Weighted clusters for the SU(3) Heisenberg model on the stacked square-octagon lattice, J = (1, 1, 1)

SU(3) spins, each with three colours, sit on the infinite stacked square-octagon lattice (identical layers directly above each other). Its 3D cell has four sites (A1 to A4), and A4(0,−1,0) is A4 shifted by (0,−1,0) cells. Each cell's ten bonds form three symmetry classes:
class 1, J₁ = 1: A1–A2, A1–A3, A2–A4, A3–A4 (in a layer, making squares)
class 2, J₂ = 1: A1–A4(0,−1,0), A2–A3(1,0,0) (in a layer, making dimers)
class 3, J₃ = 1: A1–A1(0,0,1), A2–A2(0,0,1), A3–A3(0,0,1), A4–A4(0,0,1) (between layers, making chains)
H = Σ J Pᵢⱼ counts each bond once. Pᵢⱼ swaps two sites' colours. Bound the ground-state energy per site, e.

Bounds are rounded outwards (lower ones down, upper ones up), and a tiny safety margin can shift even round values. Gaps and percentages come from the printed numbers.

Let p₁, p₂, p₃ be the means of ⟨P⟩ over each class. Then e = p₁ + 0.5 p₂ + p₃. The contents of Young diagrams with at most three rows show 2p₁ + p₂ + 2p₃ ≥ −2 on a five-arm star (A1, A2, A3, A1(0,0,1), A1(0,0,−1), A4(0,−1,0)). Multiplying by 0.5 gives e ≥ −1.0000.

Any state bounds e from above. These repeat a unit along the given cell vectors, perhaps with commuting or disjoint gates on top, so that interval arithmetic can evaluate them on the infinite lattice.
optimized unit | repeated by | e ≤
eight unentangled spins | (1,0,0) (0,1,1) (0,0,2) | 10⁻⁶
one 8-site cluster | (1,0,0) (0,1,1) (0,0,2) | −0.3413
two 8-site clusters joined by five 3-site gates | (1,0,1) (0,1,2) (0,1,−2) | −0.4344

For Anderson's cluster bound, spread one cell's total couplings, 4 for p₁, 2 for p₂ and 4 for p₃, over the matching terms in a cluster, to make an operator W. Averaged over its symmetry copies, ⟨W⟩ = 4e in the ground state, so e ≥ λ/4 for its lowest eigenvalue λ. The weights can be tuned, and other terms added with weights that cancel over equivalent places, since neither changes that average. These are five of 36 clusters tried with tuned weights, each the best trade-off of bound and simplicity in its size range, except III, picked as a weaker contrast:
I, A1 with its five neighbours: A1, A4(0,−1,0), A2, A3, A1(0,0,1), A1(0,0,−1)
II, A1 with its five neighbours and two further sites: A1, A4(0,−1,0), A2, A3, A1(0,0,1), A1(0,0,−1), A2(0,−1,0), A3(0,−1,0)
III, a class-2 bond with six of its eight neighbours: A1, A4(0,−1,0), A1(0,0,1), A1(0,0,−1), A3(0,−1,0), A4(0,−1,1), A4(0,−1,−1), A2
IV, A1 with its five neighbours and three further sites: A1, A4(0,−1,0), A2(0,−1,0), A3(0,−1,0), A1(0,−1,0), A2, A3, A1(0,0,1), A1(0,0,−1)
V, A1 with its five neighbours and five further sites: A1, A4(0,−1,0), A2, A3, A4, A1(0,0,1), A1(0,0,−1), A4(0,−1,1), A4(0,−1,−1), A2(0,−1,0), A3(0,−1,0)

The table has certified lower bounds on e, with the number of free weights in brackets. The gap is from a row's best bound to the best trial state's energy, relative to 1.2677, that state's depth below the infinite-temperature energy 5/6.
cluster | sites | bonds by class | equal weights | tuned weights | added pair terms | added three-site terms | gap | seconds
I | 6 | 2+1+2 | −1.0001 | none free | none free | none free | 45% | <0.1
II | 8 | 4+1+2 | −1.3674 | −1.0001 (1) | −1.0001 (3) | −1.0001 (9) | 45% | 0.5
III | 8 | 2+3+4 | −1.5924 | −1.4465 (1) | none free | −1.4440 (2) | 80% | 0.4
IV | 9 | 6+1+2 | −1.2546 | −1.0001 (2) | −1.0001 (5) | −0.9987 (13) | 45% | 1
V | 11 | 6+3+4 | −1.2144 | −0.9976 (4) | −0.9917 (11) | not run | 44% | 16
On V, tuned weights close 28% of the gap from −1.2144 and added pair terms 0.76%. The 6 sites of I beat the 8 of III by 0.4439.

Number the sites of I from 1 to 6. Equal weights put 2 for p₁ on 1–3, 1–4; 2 for p₂ on 1–2; 2 for p₃ on 1–5, 1–6. For the Young diagrams [3,2,1], [4,1,1], [2,2,2], [5,1], [4,2], W's lowest levels are −4.0000, −4.0000, −2.0000, −2.0000, 0.0000, and no other sector goes below the least of them. Interval Cholesky factorization proves W ≥ −4.0001, so e ≥ −1.0001.

The best lower bound is the table's entry for V with added pair terms, whose certificate isn't printed. So −0.9917 ≤ e ≤ −0.4344, which is 0.4344 to 0.9917 below the unentangled state's 0.
uncertified mean | optimum of cluster V | best trial state | difference × coefficient in e
p₁ | −0.4351 | −0.3070 | 0.1281
p₂ | −0.2236 | −0.0892 | 0.0672
p₃ | −0.4447 | −0.0828 | 0.3619
The last column adds up to 0.5572, which differs from cluster V's gap of 0.5573 owing to rounding.

Reusing cluster I, without added terms, at other values of J₃ gives these bounds, beside its uncertified means:
J₃ | e ≥ | p₁ | p₂ | p₃
0.25 | −0.9550 | −0.66 | −0.66 | 0.11
0.5 | −0.9431 | −0.62 | −0.62 | −0.01
0.75 | −0.9599 | −0.58 | −0.58 | −0.12
1.25 | −1.1833 | −0.15 | −0.15 | −0.76
1.5 | −1.3802 | −0.11 | −0.11 | −0.81
2 | −1.8028 | −0.04 | −0.04 | −0.87
Used as a trial state at another J₃, the original ground state has energy e + (p₃)(J₃ − 1), which can't be below that row's bound. Since e ≤ −0.4344, J₃ = 0.25 gives p₃ ≤ (−0.9550 + 0.4344)/(−0.75) ≤ 0.695.